The head of the 1 ← 0 band of ⁷⁵As¹²⁷I

For the ³Σ⁻ state of ⁷⁵As¹²⁷I, with electron spin ignored, let ρ = r/(2.519 Å) > 0 be the scaled bond length and z = 1 − 1/ρ. At rotational quantum number J, in cm⁻¹,

H_J = 0.05639(−d²/dρ² + J(J + 1)/ρ²) + V, V = 279200z² − 409000z³ − 364000z⁴ − 796000z⁵ + 28000000z⁶.

The constant B = 0.05639 belongs to the reduced mass 47.109 u. V was fitted to CCSD(T)/def2-TZVPP energies from 2.30 to 2.82 Å (rms error 0.9 cm⁻¹ about its unrounded minimum) and made to keep a single well outside that range; the rounded numbers define H_J.

Its eigenvalues are E(v, J), v = 0, 1, …. The R branch has lines R(J) = E(1, J + 1) − E(0, J). Find a J at which they stop rising and turn back, and prove it. All claims are about this model, not about experiment.

Bounds, including derived ones, are rounded outwards (lower ones down, upper ones up). Widths come from the rounded bounds, not all of which are printed.

An uncertified grid solution has rotational constants B₀ = 0.0562960 and B₁ = 0.0561071. With m = J + 1 the lines are then near 249.46 + 0.1124031m − 0.0001889m², highest at J ≈ 296.52. The centrifugal term −4Dm³, with D = 0.05639²/279200 = 1.14×10⁻⁸, moves this to 269.9, and the grid's own lines peak at J = 260. A proof needs opposite signs for

R(260) − R(259) = E(1, 261) − E(1, 260) − E(0, 260) + E(0, 259),
R(261) − R(260) = E(1, 262) − E(1, 261) − E(0, 261) + E(0, 260).

Upper bounds alone decide neither. Sharp lower bounds up to v = 1 need a rough one on v = 2. Sturm's theorem gives V ≥ 211800(z + 0.0028)² − 8 on z < 1. This Kratzer potential has the exact levels 211800·1.0028²·(1 − g/n²) − 8, with g = 211800/0.05639 = 3755985.10 and n = v + ½ + √(g + (J + ½)²). Hence E(2, 259) ≥ 4277.3 (n = 1957.832543), E(2, 260) ≥ 4305.7 (n = 1957.965508), E(2, 261) ≥ 4334.1 (n = 1958.098976) and E(2, 262) ≥ 4362.7 (n = 1958.232945).

At J = 261, the 2 functions ρ^(2164.8 + k) exp(−2130ρ), k = 0, 1, have Ritz values θ = 3921.151, 4157.481, rounded up. The residuals (H − θᵢ)φᵢ of the Ritz vectors have the Gram matrix

G ≈ [12.48, −1.079; −1.079, 48.72].

The distances to 4334.1 are d = 412.9, 176.6. Lehmann's lower bounds are the eigenvalues of the matrix form of Temple's formula,

θᵢδᵢⱼ − Gᵢⱼ/√(dᵢdⱼ) ≈ [3921.120, 0.004; 0.004, 4157.205],

namely E(0, 261) ≥ 3921.120 and E(1, 261) ≥ 4157.204.

The table's first two rows take their upper bounds from ρ^2164.8 to ρ^2165.8, times exp(−2130ρ), and each later row adds one power at either end. Widths of enclosures are relative to 2B = 0.11278, the spacing of lines near the band's origin. Bounds that are not printed are kept to 7 decimals. Lehmann's times leave out optimizing the Kratzer potential and the exponents.

lower bounds | width of E(0, 261) | width of E(1, 261) | R(260) − R(259) | R(261) − R(260) | time
Kratzer | 12300% | 32400% | [−51, 51] | [−51, 51] | 300 ms
Lehmann, 2 functions | 27% | 246% | [−0.32, 0.32] | [−0.31, 0.32] | 20 ms
Lehmann, 4 functions | 0.099% | 243% | [−0.28, 0.28] | [−0.28, 0.28] | 20 ms
Lehmann, 6 functions | 0.010% | 0.16% | [0.00014, 0.00055] | [−0.00036, 0.00004] | 30 ms
Lehmann, 8 functions | 8.9×10⁻⁵% | 0.0027% | [0.0003404, 0.0003462] | [−0.0001621, −0.0001551] | 40 ms
Lehmann, 10 functions | 8.9×10⁻⁵% | 0.00018% | [0.0003432, 0.0003438] | [−0.0001586, −0.0001581] | 40 ms

Both signs are first decided with 8 functions. The last row gives

J | E(0, J) | E(1, J + 1) | R(J)
259 | [3864.1046897, 3864.1046898] | [4128.9480669, 4128.9480671] | [264.8433771, 264.8433774]
260 | [3892.5671727, 3892.5671728] | [4157.4108934, 4157.4108936] | [264.8437206, 264.8437209]
261 | [3921.1327739, 3921.1327740] | [4185.9763363, 4185.9763364] | [264.8435623, 264.8435625]

So the R branch of ⁷⁵As¹²⁷I turns back at J = 260, about 15.4 cm⁻¹ above the band's origin. The rigid estimate 296.52 is 37 lines too late, and the corrected one, 269.9, is 10 lines too late.

Gaps and ratios use the printed bounds unless stated. Intermediate decimals and uncertified values are each rounded from full precision, but the formula for the lines and both estimates of J use the printed constants.